Moments of a positive wave function for a sextic potential in three dimensions

(a) A particle in three dimensions has H = −∇² + V with V = r⁶/4 + r⁴ + 2r² (ħ²/2m = 1). E₀ is its lowest energy. Enclose E₀ by the method of Handy and Bessis, with no trial state.
(b) E₀ is its lowest energy with angular momentum ℓ = 1. The rest is as in (a).
(c) E₀ is its lowest energy with angular momentum ℓ = 2. The rest is as in (a).

Bounds are rounded outwards (lower ones down, upper ones up). Gaps and percentages come from the rounded numbers as printed.

(a) The ground state has no node, so work among radial states. Here ∇²ψ = ψ″ + 2ψ′/r, with weight r².

The lowest eigenfunction ψ is positive, so μₙ = (r²ⁿ e^(−r⁴/8 − r²/2), ψ) are moments of a positive measure; set μ₀ = 1. Moving H onto the test function gives Eμₙ = (H(r²ⁿ e^(−r⁴/8 − r²/2)), ψ), which fixes each next moment.

Eμ₀ = 3μ₀ + 7μ₁/2 gives μ₁ = (2E − 6)/7. Now μ₁ ≥ 0, that is E ≥ 3.

Eμ₁ = −6μ₀ + 7μ₁ + 11μ₂/2 gives μ₂ = (4E² − 40E + 168)/77. By Cauchy–Schwarz, μ₀μ₂ − μ₁² ≥ 0, that is −4E² − 4E + 195 ≥ 0. Its real zeros are near −7.50 and 6.5000. It is negative for E ≥ 6.51, so E₀ < 6.51.

Eμ₂ = −20μ₁ + 11μ₂ + 15μ₃/2 gives μ₃ = (8E³ − 168E² + 2096E − 6336)/1155. By Cauchy–Schwarz, μ₁μ₃ − μ₂² ≥ 0, that is −4E⁴ + 36E³ + 815E² − 4758E − 324 ≥ 0. Its real zeros are near −13.2, −0.0673, 5.3966 and 16.9. It is negative on [3, 5.39], so E₀ > 5.39.

Eμ₃ = −42μ₂ + 15μ₃ + 19μ₄/2 gives μ₄ = (16E⁴ − 576E³ + 14272E² − 125952E + 401760)/21945. By Cauchy–Schwarz, μ₂μ₄ − μ₃² ≥ 0, that is −4E⁶ + 108E⁵ + 1075E⁴ − 35388E³ + 183158E² − 840708E + 3901284 ≥ 0. Its real zeros are near −19.2, 5.8552, 13.9 and 26.7. It is negative on [5.86, 6.51], so E₀ < 5.86.

So 5.39 ≤ E₀ ≤ 5.86, a gap of 8.3% of the zero-point energy. Numerically (uncertified) E₀ ≈ 5.687. On the same scale the lower bounds 3.00 and 5.39 miss it by 47% and 5.2%, and the upper bounds 6.51 and 5.86 by 14% and 3.0%.

(b) Writing ψ = rYf(r), with Y a spherical harmonic, makes f a radial function in 5 dimensions, with ∇²f = f″ + 4f′/r and weight r⁴.

The lowest eigenfunction f is positive, so μₙ = (r²ⁿ e^(−r⁴/8 − r²/2), f) are moments of a positive measure; set μ₀ = 1. Moving H onto the test function gives Eμₙ = (H(r²ⁿ e^(−r⁴/8 − r²/2)), f), which fixes each next moment.

Eμ₀ = 5μ₀ + 9μ₁/2 gives μ₁ = (2E − 10)/9. Now μ₁ ≥ 0, that is E ≥ 5.

Eμ₁ = −10μ₀ + 9μ₁ + 13μ₂/2 gives μ₂ = (4E² − 56E + 360)/117. By Cauchy–Schwarz, μ₀μ₂ − μ₁² ≥ 0, that is −4E² + 4E + 485 ≥ 0. Its real zeros are near −10.5 and 11.523. It is negative for E ≥ 11.6, so E₀ < 11.6.

Eμ₂ = −28μ₁ + 13μ₂ + 17μ₃/2 gives μ₃ = (8E³ − 216E² + 3632E − 16640)/1989. By Cauchy–Schwarz, μ₁μ₃ − μ₂² ≥ 0, that is −4E⁴ + 60E³ + 1265E² − 13710E − 2500 ≥ 0. Its real zeros are near −16.5, −0.179, 9.4779 and 22.2. It is negative on [5, 9.47], so E₀ > 9.47.

So 9.47 ≤ E₀ ≤ 11.60, a gap of 21% of the height above the bottom of the well. Numerically (uncertified) E₀ ≈ 10.198. On the same scale the lower bounds 5.00 and 9.47 miss it by 51% and 7.1%, and the upper by 14%.

(c) Writing ψ = r²Yf(r), with Y a spherical harmonic, makes f a radial function in 7 dimensions, with ∇²f = f″ + 6f′/r and weight r⁶.

Eμ₀ = 7μ₀ + 11μ₁/2 gives μ₁ = (2E − 14)/11. Now μ₁ ≥ 0, that is E ≥ 7.

Eμ₁ = −14μ₀ + 11μ₁ + 15μ₂/2 gives μ₂ = (4E² − 72E + 616)/165. By Cauchy–Schwarz, μ₀μ₂ − μ₁² ≥ 0, that is −4E² + 12E + 959 ≥ 0. Its real zeros are near −14.1 and 17.056. It is negative for E ≥ 17.1, so E₀ < 17.1.

Eμ₂ = −36μ₁ + 15μ₂ + 19μ₃/2 gives μ₃ = (8E³ − 264E² + 5552E − 33600)/3135. By Cauchy–Schwarz, μ₁μ₃ − μ₂² ≥ 0, that is −4E⁴ + 84E³ + 1867E² − 30534E − 9604 ≥ 0. Its real zeros are near −20.3, −0.309, 13.790 and 27.8. It is negative on [7, 13.7], so E₀ > 13.7.

So 13.7 ≤ E₀ ≤ 17.1, a gap of 22% of the height above the bottom of the well. Numerically (uncertified) E₀ ≈ 15.19. On the same scale the lower bounds 7.0 and 13.7 miss it by 54% and 9.8%, and the upper by 13%.